7 repelling beads joined by 11 springs

Classical beads a to g move in three dimensions. Each of the springs ab, ae, bc, bd, bf, cd, ce, cf, de, df, dg has the energy r²/2, and each of the 21 pairs of beads adds 1/r², r being their distance. Springs can cross. Enclose the lowest energy E₀.

Bounds are rounded outwards (lower ones down, upper ones up), the best c down, and energies in other dimensions up. Gaps come from the printed bounds.

For any w > 0, 1/r² ≥ m(w) − wr²/2 with m = √(2w), and equality at w = 2/r⁴. Giving each pair a weight w leaves Σ m(w) plus a quadratic form in the positions, with the matrix Ω = L − L(w), where L is the springs' graph Laplacian and L(w) that of the weights. So Ω ⪰ 0 proves E₀ ≥ Σ m(w).

Equal weights. The degrees are 2, 4, 4, 5, 3, 3, 1, and det(λ − L) = λ(λ⁶ − 22λ⁵ + 191λ⁴ − 828λ³ + 1862λ² − 2020λ + 805). Its lowest nonzero root, 0.9245, must cover the eigenvalue 7w of L(w), so w = 0.132 (rounded down) and E₀ ≥ 10.78.

Paths. There are 11, 9, 1 pairs at graph distances D = 1, 2, 3. Try w = c/D⁴. By Cauchy–Schwarz a pair's r² is at most D times the sum of r² along a shortest path, so it loads each spring there by c/D³, shared equally among such paths. The eight heaviest loads, divided by c, are
dg: 1 + 4/8 + 1/27 = 1.537
ab de: 1 + (7/3)/8 + (1/2)/27 = 1.3102
bd: 1 + (11/6)/8 + (1/2)/27 = 1.2477
df: 1 + (3/2)/8 = 1.1875
ae: 1 + (4/3)/8 + (1/2)/27 = 1.1852
ce: 1 + (4/3)/8 = 1.1667
bf cd: 1 + 1/8 = 1.125
bc: 1 + (5/6)/8 = 1.1042
Loads up to 1 keep Ω ⪰ 0, so c ≈ 0.6506. The unrounded c gives m ≈ 1.1407, 0.2852, 0.1267 and E₀ ≥ 15.24. Testing Ω directly allows c = 0.7498, for 16.36.

Free weights. E is convex in the Gram matrix of the beads, so its minimum in 6 dimensions is easy to find, and its unrounded distances give the best w, here rounded down.
pairs | D | r | w | m
ab | 1 | 1.327 | 0.645 | 1.1358
ae | 1 | 1.295 | 0.711 | 1.1925
bc | 1 | 1.228 | 0.879 | 1.3259
bd | 1 | 1.294 | 0.712 | 1.1933
bf | 1 | 1.216 | 0.914 | 1.3520
cd | 1 | 1.186 | 1 | 1.4142
ce | 1 | 1.262 | 0.787 | 1.2546
cf | 1 | 1.206 | 0.944 | 1.3740
de | 1 | 1.344 | 0.612 | 1.1063
df | 1 | 1.270 | 0.769 | 1.2402
dg | 1 | 1.364 | 0.577 | 1.0742
ac | 2 | 1.903 | 0.152 | 0.5514
ad | 2 | 2.028 | 0.118 | 0.4858
af | 2 | 2.480 | 0.0528 | 0.3250
be | 2 | 1.568 | 0.331 | 0.8136
bg | 2 | 2.564 | 0.0463 | 0.3043
cg | 2 | 2.466 | 0.0541 | 0.3289
ef | 2 | 2.188 | 0.0872 | 0.4176
eg | 2 | 2.388 | 0.0614 | 0.3504
fg | 2 | 2.299 | 0.0715 | 0.3782
ag | 3 | 3.166 | 0.0199 | 0.1995
Ω has the diagonal 0.301, 0.473, 0.184, 1.212, 0.41, 0.162, 0.17, and exact elimination finds only the positive pivots 0.301, 0.05, 0.05, 0.539, 0.003, 0.002. So E₀ ≥ 17.817. Weights of 14 digits (<0.01 s) give 17.833056, and with the best of 150 descents in 3D,
17.833056 ≤ E₀ ≤ 17.833057.

Relative to the upper bound, the gap is 40% with equal weights, 15% with paths, 8.3% with the best c and under 0.0001% with free weights. The relaxed optimum spans 3 dimensions (numerically), with Σx² = 6.07, 3.09, 1.22 along its principal axes. The best energies found in 1D (25.6633) and in 2D (18.6747) obey the same bound.